Weighted cluster bounds for the Hubbard model on the triangular necklace at n = 1

Spin-½ electrons move on an infinite one-dimensional lattice with sites A, B and C in each cell. Each cell's bonds, with the far end's cell offset in brackets, are of three types:
  α (in triangles): A–B, A–C, with t = 1
  β (in triangles): B–C, with t = 1
  γ (backbone): A–A(1), with t = 0.25
Coordination numbers are 4 for A, and 2 for B and C.

  H = −Σ_bonds t T_ij + Σ_sites U d_i,

with T_ij = Σ_σ (c†_iσ c_jσ + h.c.), n_i = n_i↑ + n_i↓ and d_i = n_i↑ n_i↓. Here U = 6. There is n = 1 electron per site, and e is the ground-state energy per site. How well do clusters of 2 to 8 sites, and stars, bound e from below?

Bounds are rounded outwards (lower ones down, upper ones up), and levels are rounded down unless marked “about”. Unless stated otherwise, gaps and percentages come from the printed numbers.

Single bonds. Sharing each site's terms equally among its bonds writes H − μ Σ n_i, with μ = 3, as a sum of two-site operators h.
  α, 2 per cell (1 = A, 2 = B): h = −T_12 + 1.5 d_1 + 3 d_2 − 0.75 n_1 − 1.5 n_2. With N = 0 to 4 electrons the lowest levels are 0, −1.125 − 0.125√73 ≥ −2.1931, −1.125 − 0.125√337 ≥ −3.4197, −1.125 − 0.125√73 ≥ −2.1931 and 0.
  β, 1 per cell (1 = B, 2 = C): h = −T_12 + 3(d_1 + d_2) − 1.5(n_1 + n_2). The levels are 0, −2.5, −4, −2.5 and 0.
  γ, 1 per cell (1 = A, 2 = A): h = −0.25 T_12 + 1.5(d_1 + d_2) − 0.75(n_1 + n_2). The levels are 0, −1, −0.75 − 0.25√13 ≥ −1.6514, −1 and 0.
A cell has ⟨Σ n_i⟩ = 3, so e ≥ [2 × (−3.4197) − 4 − 1.6514 + 3 × 3]/3 = −1.1636.

Stars. Give each site its own terms, with μ = 3, and half of each of its bonds. Its neighbours then enter through a single orbital 2, with hopping ½√(Σt²).
  A: Σt² = 2 × 1² + 2 × 0.25², so h = −√0.53125 T_12 + 6 d_1 − 3 n_1, with lowest levels 0, −1.5 − 0.125√178 ≥ −3.1678, −1.5 − 0.25√70 ≥ −3.5917, −1.5 − 0.125√178 ≥ −3.1678 and 0 for N = 0 to 4.
  B and C: Σt² = 2 × 1², so h = −√0.5 T_12 + 6 d_1 − 3 n_1, with lowest levels 0, −1.5 − 0.5√11 ≥ −3.1584, −1.5 − 0.5√17 ≥ −3.5616, −1.5 − 0.5√11 ≥ −3.1584 and 0 for N = 0 to 4.
So e ≥ [−3.5917 + 2 × (−3.5616) + 3 × 3]/3 ≥ −0.5717.

Upper bounds come from trial states. Uncorrelated sites, filled at random so as to minimize just the on-site terms, have energy 0. A Hartree–Fock state in a doubled cell (local spins up to 0.46, hardly any net spin) gives e ≤ −0.25117. Matrix-product states of bond dimension 16, 40 and 100 give e ≤ −0.31783, −0.31812 and −0.31815. A gap is the distance from a lower bound to −0.31815, relative to the energy 0.31815 gained over the uncorrelated sites.

Anderson's clusters. Averaging a ground state over the lattice's symmetries keeps its energy and gives equivalent terms equal means. The equivalent sites are B ~ C. So if a cluster operator h has the same total coefficient, for each type of term, as one cell of H − μ Σ n_i, then 3e − 3μ = ⟨h⟩, which is at least the lowest level λ of h over all sectors of particle number and Sᶻ. Each bound has its own best μ, and a cluster's means refer to a mixture of the lowest states of h with the right density. Several clusters (I, II, …) may share h, and then their λ add. In equal sharing, each of them counts once for every symmetric copy that it has per cell. The table gives the lower bound on e when each total is shared equally, and when the shares are optimized. Sites are named by position, so B1 is site B of cell 1.
row | sites | shape | bonds | largest sector | equal weights | optimized | gap | seconds
(a) | A0 B0 C0; A0 B0 A1 | triangle; path | 2α 1β; 1α 1γ | 9 | −0.82843 | −0.39143 | 23% | 0.2
(b) | A0 B0 C0 A1 | triangle, one dangling site | 2α 1β 1γ | 36 | −0.38722 | −0.33881 | 6.5% | 0.1
(c) | A0 B0 C0 A1 B1 | triangle, two dangling sites | 3α 1β 1γ | 100 | −0.50850 | −0.33871 | 6.5% | 0.3
(d) | A0 A1 B1 C1 A2 | triangle, two dangling sites | 2α 1β 2γ | 100 | −0.41643 | −0.32217 | 1.3% | 0.2
(e) | A0 B0 C0 A1 B1 C1 | two triangles | 4α 2β 1γ | 400 | −0.33608 | −0.33608 | 5.6% | 0.2
(f) | A0 B0 C0 A1 B1 C1 A2 | two triangles, one dangling site | 4α 2β 2γ | 1225 | −0.35847 | −0.32092 | 0.87% | 2
(g) | A0 B0 C0 A1 B1 C1 A2 B2 | two triangles, two dangling sites | 5α 2β 2γ | 4900 | −0.42963 | −0.32092 | 0.87% | 10
(h) | A0 A1 B1 C1 A2 B2 C2 A3 | two triangles, two dangling sites | 4α 2β 3γ | 4900 | −0.38425 | −0.31976 | 0.51% | 5
With equal weights (c), (d), (f), (g) and (h) each lose to some smaller cluster. Optimized, (d) with 5 sites beats every equal-weight row.

Number the sites as listed, from 1. Row (a) has bonds α 12 13, β 23 in I and α 12, γ 13 in II. Its optimized weights, at μ = 2.33, round to
  h on I = −1.82(T_12 + T_13)/2 − T_23 + 3.16 d_1 + 11.89(d_2 + d_3)/2 − 1.11 n_1 − 4.66(n_2 + n_3)/2.
  h on II = −0.18 T_12 − 0.25 T_13 + 2.37 d_1 + 0.47 d_3 + 0.11 d_2 − 1.07 n_1 − 0.15 n_3.
With 0, 1, 2, … electrons the lowest levels are about 0.00, −3.92, −6.728, −6.734, −4.76, −1.11, 3.51 on I; 0.00, −1.16, −1.433, −1.431, −1.31, −0.87, 0.51 on II. The proved minima give e ≥ [−6.73424 − 1.43262 + 2.33 × 3]/3 ≥ −0.39229. A separate certificate, not shown, has less rounded coefficients, and its own minima over all particle numbers give −0.39143.

Row (b) has bonds α 12 13, β 23, γ 14. Its optimized weights, at μ = 3.641, round to
  h = −2(T_12 + T_13)/2 − T_23 − 0.25 T_14 + 6.136 d_1 − 0.136 d_4 + 12(d_2 + d_3)/2 − 3.713 n_1 + 0.072 n_4 − 7.282(n_2 + n_3)/2.
The levels are about 0.00, −5.67, −10.23, −11.940, −11.939, −11.939, −10.62, −7.26, −3.85. The proved minimum gives e ≥ [−11.93978 + 3.641 × 3]/3 ≥ −0.33893. A separate certificate with less rounded coefficients gives −0.33881.

Row (d) has bonds α 23 24, β 34, γ 12 25. Its optimized weights, at μ = 3.77, round to
  h = −2(T_23 + T_24)/2 − T_34 − 0.25(T_12 + T_25)/2 + 0.24(d_1 + d_5)/2 + 5.76 d_2 + 12(d_3 + d_4)/2 − 0.22(n_1 + n_5)/2 − 3.55 n_2 − 7.54(n_3 + n_4)/2.
The levels are about 0.00, −5.70, −10.31, −12.04, −12.18, −12.277, −12.276, −12.255, −11.07, −7.85, −4.62. The proved minimum gives e ≥ [−12.27654 + 3.77 × 3]/3 = −0.32218. A separate certificate with less rounded coefficients gives −0.32217.

Row (h) has bonds α 23 24 56 57, β 34 67, γ 12 25 58. In its certificate, at μ = 3.678, h is the sum over rows of the coefficient times the average of the operators.
operators | equal share | mean at equal shares (uncertified) | optimized coefficient, rounded
T_ij on γ bonds, total −0.25:
  T_12, T_58 | 2/3 | 0.14 | −0.12
  T_25 | 1/3 | 0.14 | −0.13
d_i on A, total 6:
  d_1, d_8 | 1/2 | 0.002 | 0.024
  d_2, d_5 | 1/2 | 0.07 | 5.976
n_i on A, total −3.678:
  n_1, n_8 | 1/2 | 1.00 | −0.029
  n_2, n_5 | 1/2 | 0.95 | −3.649
The terms that leave no choice add −2(T_23 + T_24 + T_56 + T_57)/4 − (T_34 + T_67)/2 + 12(d_3 + d_4 + d_6 + d_7)/4 − 7.356(n_3 + n_4 + n_6 + n_7)/4.
The levels are about 0.00, −2.88, −5.68, −8.00, −10.25, −11.16, −11.959, −11.976, −11.993, −11.993, −11.993, −11.41, −10.74, −9.14, −7.48, −5.82, −4.07. The proved minimum gives e ≥ [−11.99329 + 3.678 × 3]/3 ≥ −0.31977. A separate certificate with less rounded coefficients gives −0.31976. Equal weights let ⟨d_2⟩ exceed ⟨d_1⟩ by 0.068, and the optimum brings both to about 0.05.

Reweighting (h) gains 0.06449, or 98% of its gap at equal weights. By the unrounded bounds of separate runs, reweighting only d_i gives 40% of that gain, only n_i gives 7% and only T_ij gives under 1%. Reweighting all but d_i gives 7%, all but n_i gives 43% and all but T_ij gives 94%.

Result: −0.31976 ≤ e ≤ −0.31815, a gap of 0.51%. The lower bound comes from the separate certificate for row (h). The best mean-field energy found, −0.25117, is too high by 0.06698 to 0.06859.